Building the Kantorovich potential of six electrons on 12 sites of a face-centred cubic lattice

A finite lattice model has six electrons, at most one per site. With coordinates in units of 1/√2, the sites are A (2,2,0), B (0,1,1), C (2,1,1), D (1,2,1), E (3,2,1), F (2,3,1), G (0,0,2), H (2,0,2), J (1,1,2), K (2,2,2), L (3,3,2), M (2,3,3). The Coulomb pair energy 120/r is rounded to w = 120, 85, 69, 60, 54, 49, 45, 40 at squared distances r² = 1, 2, 3, 4, 5, 6, 7, 9. The mean occupations are ρ = A 0.4, B 0.2, C 0.8, D 0.8, E 0.6, F 0.6, G 0.2, H 0.4, J 0.8, K 0.8, L 0.2, M 0.2. A plan is a mixture of configurations (lists of occupied sites) with these means, and V is the least mean repulsion of any plan. No quantum state with these occupations has less.

The pair energies are
   B   C   D   E   F   G   H   J   K   L   M
A 69 120 120 120 120  49  60  69  85  69  54
B     85 120  54  60 120  69 120  69  45  49
C        120 120  85  69 120 120 120  69  60
D             85 120  69  69 120 120  69  69
E                120  45  69  69 120 120  69
F                     45  54  69 120 120  85
G                         85 120  60  40  45
H                            120  85  54  54
J                                120  60  69
K                                    120 120
L                                        120

Given any potential u on the sites, call a configuration's repulsion minus its sum of u its net energy. If c is the lowest of the 924 net energies, averaging gives V ≥ c + Σ u_i ρ_i. Start from the Hartree potential Σ_{j≠i} w_ij ρ_j, rounded: u = A 531, B 482, C 564, D 552, E 520, F 519, G 403, H 465, J 520, K 574, L 489, M 433. The lowest is ABDHKL, with c = 1223 − 531 − 482 − 552 − 465 − 574 − 489 = −1870, so V ≥ −1870 + 3151.2 = 1281.2.

If every lowest configuration has at most k electrons in a set S, but ρ(S) > k, raising u on S by δ gains δ(ρ(S) − k), until a fuller configuration ties. Each step scans many sets for an S with a large gain. It lists the configurations that are lowest, then one that ties with them soonest and its present net energy.
1. S = CDEJK has ρ = 3.8 but gets 2 from ABDHKL. ABCJKL has 3 there, at 1340 − 531 − 482 − 564 − 520 − 574 − 489 = −1820, so δ = 50. Now u = (531, 482, 614, 602, 570, 519, 403, 465, 570, 624, 489, 433), c = −1970, V ≥ 1371.2.
2. S = CDFHJK has ρ = 4.2 but gets 3 from ABCJKL, ABDHKL. BCDHKL has 4 there, at 1334 − 482 − 614 − 602 − 465 − 624 − 489 = −1942, so δ = 28. Now u = (531, 482, 642, 630, 570, 547, 403, 493, 598, 652, 489, 433), c = −2054, V ≥ 1404.8.
3. S = CFGHJKM has ρ = 3.8 but gets at most 3 from ABCJKL, ABDHKL, BCDHKL. BCEFJK has 4 there, at 1451 − 482 − 642 − 570 − 547 − 598 − 652 = −2040, so δ = 14. Now u = (531, 482, 656, 630, 570, 561, 417, 507, 612, 666, 489, 447), c = −2096, V ≥ 1416.
4. S = CDJK has ρ = 3.2 but gets 3 from ABCJKL, BCDHKL, BCEFJK, CDEFJM, CDFGHK, CDGHKL. ACDJKL has 4 there, at 1501 − 531 − 656 − 630 − 612 − 666 − 489 = −2083, so δ = 13. Now u = (531, 482, 669, 643, 570, 561, 417, 507, 625, 679, 489, 447), c = −2135, V ≥ 1418.6.
5. S = ADEFK has ρ = 3.2 but gets at most 3 from ABCJKL, ACDJKL, BCDHKL, BCEFJK, CDEFJM, CDFGHK, CDGHKL. DEFHJK has 4 there, at 1460 − 643 − 570 − 561 − 507 − 625 − 679 = −2125, so δ = 10. Now u = (541, 482, 669, 653, 580, 571, 417, 507, 625, 689, 489, 447), c = −2165, V ≥ 1420.6.
6. S = AEG has ρ = 1.2 but gets 1 from ACDJKL, BCEFJK, CDEFJM, CDFGHK, DEFHJK. ADEHJK has 2 there, at 1431 − 541 − 653 − 580 − 507 − 625 − 689 = −2164, so δ = 1. Now u = (542, 482, 669, 653, 581, 571, 418, 507, 625, 689, 489, 447), c = −2166, V ≥ 1420.8.

The lowest configurations can now be mixed into ρ, and such a plan attains the bound:
probability | configuration | repulsion | sum of u
0.2 | ACDJKL | 1501 | 3667
0.2 | ADEHJK | 1431 | 3597
0.2 | BCEFJK | 1451 | 3617
0.2 | CDEFJM | 1380 | 3546
0.2 | CDFGHK | 1341 | 3507
Hence V = 0.2·1501 + 0.2·1431 + 0.2·1451 + 0.2·1380 + 0.2·1341 = 1420.8, which is 154.76 below the mean field, Σ_{i<j} w_ij ρ_i ρ_j = 1575.56. Relative to that 154.76, the gap was 90% initially, 32% after step 1, 3.1% after step 3 and 0.13% after step 5.

Other starting points would have given:
trial potential | u, rounded | lowest | V ≥ | gap
zero | 0, 0, 0, 0, 0, 0, 0, 0, 0, 0, 0, 0 | ABGHLM | 982 | 284%
the Fermi–Amaldi potential, 5/6 of Σ_{j≠i} w_ij ρ_j | 443, 401, 470, 460, 434, 432, 336, 388, 434, 478, 407, 361 | ABGHKL | 1252.6 | 109%
the potential of ρ less the one unit of charge nearest the site (its own first) | 459, 386, 540, 528, 472, 471, 307, 393, 496, 550, 393, 337 | ABDHKL | 1396.4 | 16%